Ground-state bootstrap of a star of quartic oscillators

On the whole of ℝ⁴, with ħ = 1, H = 0.5p_x² + 0.5p_y² + 0.25p_z² + 0.5p_w² + V and
  V = 0.5(x⁴ + y⁴ + z⁴ + w⁴) − 0.5(xw + xy + xz).
Bound the ground energy E₀ on both sides.

Bounds, including derived ones, are rounded outwards (lower ones down, upper ones up). Widths and growth factors come from the printed numbers.

Expanded, V = 0.5x⁴ + 0.5y⁴ + 0.5z⁴ + 0.5w⁴ − 0.5xy − 0.5xz − 0.5xw. The ground state is invariant under (x, y, z, w) → (−x, −y, −z, −w) and (y, w) → (w, y). The partial derivatives of V are
  V_x = 2x³ − 0.5y − 0.5z − 0.5w
  V_y = 2y³ − 0.5x
  V_z = 2z³ − 0.5x
  V_w = 2w³ − 0.5x
Stationarity, ⟨[H, O]⟩ = 0, gives
  O = xp_x: ⟨p_x²⟩ = 2⟨x⁴⟩ − 0.5⟨xy⟩ − 0.5⟨xz⟩ − 0.5⟨xw⟩
  O = yp_y: ⟨p_y²⟩ = 2⟨y⁴⟩ − 0.5⟨xy⟩
  O = zp_z: ⟨p_z²⟩ = 4⟨z⁴⟩ − ⟨xz⟩
  O = xp_y − yp_x: −2⟨x³y⟩ + 2⟨xy³⟩ − 0.5⟨x²⟩ + 0.5⟨y²⟩ + 0.5⟨yz⟩ + 0.5⟨yw⟩ = 0
  O = 0.5xp_z − zp_x: −2⟨x³z⟩ + ⟨xz³⟩ − 0.25⟨x²⟩ + 0.5⟨yz⟩ + 0.5⟨z²⟩ + 0.5⟨zw⟩ = 0
  O = xp_w − wp_x: −2⟨x³w⟩ + 2⟨xw³⟩ − 0.5⟨x²⟩ + 0.5⟨yw⟩ + 0.5⟨zw⟩ + 0.5⟨w²⟩ = 0
So E₀ = ⟨ε⟩, with ε = 1.5x⁴ + 1.5y⁴ + 1.5z⁴ + 1.5w⁴ − xy − xz − xw.

Every state has ⟨O†O⟩ ≥ 0, and the ground state also has ⟨O†[H, O]⟩ ≥ 0, as O cannot lower its energy. For O = ∂_x + W, with a polynomial W, these are ⟨P⟩ ≥ 0 and ⟨N⟩ ≥ 0, where
  P = xV_x + W² − W_x, N = ½V_xx − 2WV_x + 0.5W_x² + 0.5W_y² + 0.25W_z² + 0.5W_w², and likewise in the other variables, with their own ⟨p²⟩ from above as the first term of P.

From below:
  O = ∂_x + x − 0.2y − 0.3z − 0.2w: P₁ = 2x⁴ + x² − 0.9xy − 1.1xz − 0.9xw + 0.04y² + 0.12yz + 0.08yw + 0.09z² + 0.12zw + 0.04w² − 1
  O = ∂_y − 0.2x + y: P₂ = 2y⁴ + 0.04x² − 0.9xy + y² − 1
  O = ∂_z − 0.3x + 1.2z: P₃ = 4z⁴ + 0.09x² − 1.72xz + 1.44z² − 1.2
  O = ∂_w − 0.2x + w: P₄ = 2w⁴ + 0.04x² − 0.9xw + w² − 1
  ε − 0.5P₁ − 0.5P₂ − 0.25P₃ − 0.5P₄ = 0.5x⁴ + 0.5y⁴ + 0.5z⁴ + 0.5w⁴ − 0.5625x² − 0.1xy − 0.02xz − 0.1xw − 0.52y² − 0.06yz − 0.04yw − 0.405z² − 0.06zw − 0.52w² + 1.8
This is 1.06 plus a sum of squares, whose exact Gram matrix has size 11.
Hence E₀ ≥ 1.06.

From above:
  O = ∂_x + 2.3x − 0.1z: N₅ = −9.2x⁴ + 0.4x³z + 3x² + 2.3xy + 2.3xz + 2.3xw − 0.1yz − 0.1z² − 0.1zw + 2.6475
  O = ∂_y + 2.1y: N₆ = −8.4y⁴ + 2.1xy + 3y² + 2.205
  O = ∂_z − 0.1x + 2.7z: N₇ = 0.4xz³ − 10.8z⁴ − 0.1x² + 2.7xz + 3z² + 1.8275
  O = ∂_w + 2.1w: N₈ = −8.4w⁴ + 2.1xw + 3w² + 2.205
  −ε − 0.21N₅ − 0.25N₆ − 0.18N₇ − 0.25N₈ = 0.432x⁴ − 0.084x³z − 0.072xz³ + 0.6y⁴ + 0.444z⁴ + 0.6w⁴ − 0.612x² − 0.008xy + 0.031xz − 0.008xw − 0.75y² + 0.021yz − 0.519z² + 0.021zw − 0.75w² − 1.987425
This is −2.93 plus a sum of squares, whose exact Gram matrix has size 10.
Hence E₀ ≤ 2.93.

Give weight 1 to x, y, z and w and weight 2 to each momentum. Both conditions, for all O up to a total weight, and stationarity, for products of two such O, form a semidefinite program in the moments. Its least and greatest ⟨H⟩ bound E₀, and its duals are checked exactly. The width between the bounds is relative to the zero-point energy, E₀ − min V ≈ 2.21.

constraints | free moments | lower | upper | width | seconds
⟨V⟩ with position moments only | 29 | −0.3248 | none | — | 0.03
weight 2, without ⟨O†[H, O]⟩ ≥ 0 | 26 | 1.25 | none | — | 0.04
weight 2 (19 operators) | 26 | 1.25 | 2.81 | 0.71 | 0.06
weight 3 (55 operators) | 88 | 1.8802 | 1.967 | 0.039 | 0.7
weight 4 (140 operators) | 228 | 1.887203 | 1.8888 | 7.2×10⁻⁴ | 21

Trial states give E₀ ≤ 1.925 (Hartree product) and E₀ ≤ 1.887242 (15 oscillator states a variable). The bootstrap's upper bound passes the first at weight 4.

With constraints left out at weight 3, each bound's distance from the opposite end of the best interval, [1.887203, 1.887242], grows by the factor in brackets:

restriction | lower | upper
momenta appear in no product | 1.871 (×2.3) | 2.73 (×11)
no O above weight 2 mixes variables | 1.8776 (×1.4) | 1.987 (×1.3)
no O above weight 2 mixes three variables | 1.8802 (×1.0) | 1.967 (×1.0)
⟨O†O⟩ only to weight 2 | 1.25 (×90) | 2.81 (×12)
no O of weight 3 acts on x | 1.70 (×27) | 2.20 (×3.9)

The same constraints bound other means. The further columns are uncertified.

mean of | certified at weight 3 | a loose optimum at weight 2, without ⟨O†[H, O]⟩ ≥ 0 | Hartree product state
x² | [0.362, 0.404] | 0.6203 | 0.36
y² | [0.352, 0.379] | 0.54 | 0.36
z² | [0.281, 0.307] | 0.45 | 0.29
xy | [0.038, 0.071] | 0.17 | 0 within 10⁻⁴
zw | [−0.001, 0.027] | 0.067 | 0 within 10⁻⁴
yw | [−0.004, 0.027] | 0.063 | 0 within 10⁻⁴
x⁴ | [0.386, 0.426] | 0.3848 | 0.35
p_x² | [0.706, 0.750] | 0.52 | 0.71

The loose optimum has ⟨x⁴⟩/⟨x²⟩² = 1.00, as if |x| took a single value, while the true ratio is in [2.36, 3.26]. The covariance of x and y is in [0.038, 0.071], so they are correlated. The harmonic approximation min V + ½Σω, with min V ≈ −0.325 and ω ≈ 0.96, 1.31, 1.41, 1.94, gives 2.485, which is provably too high.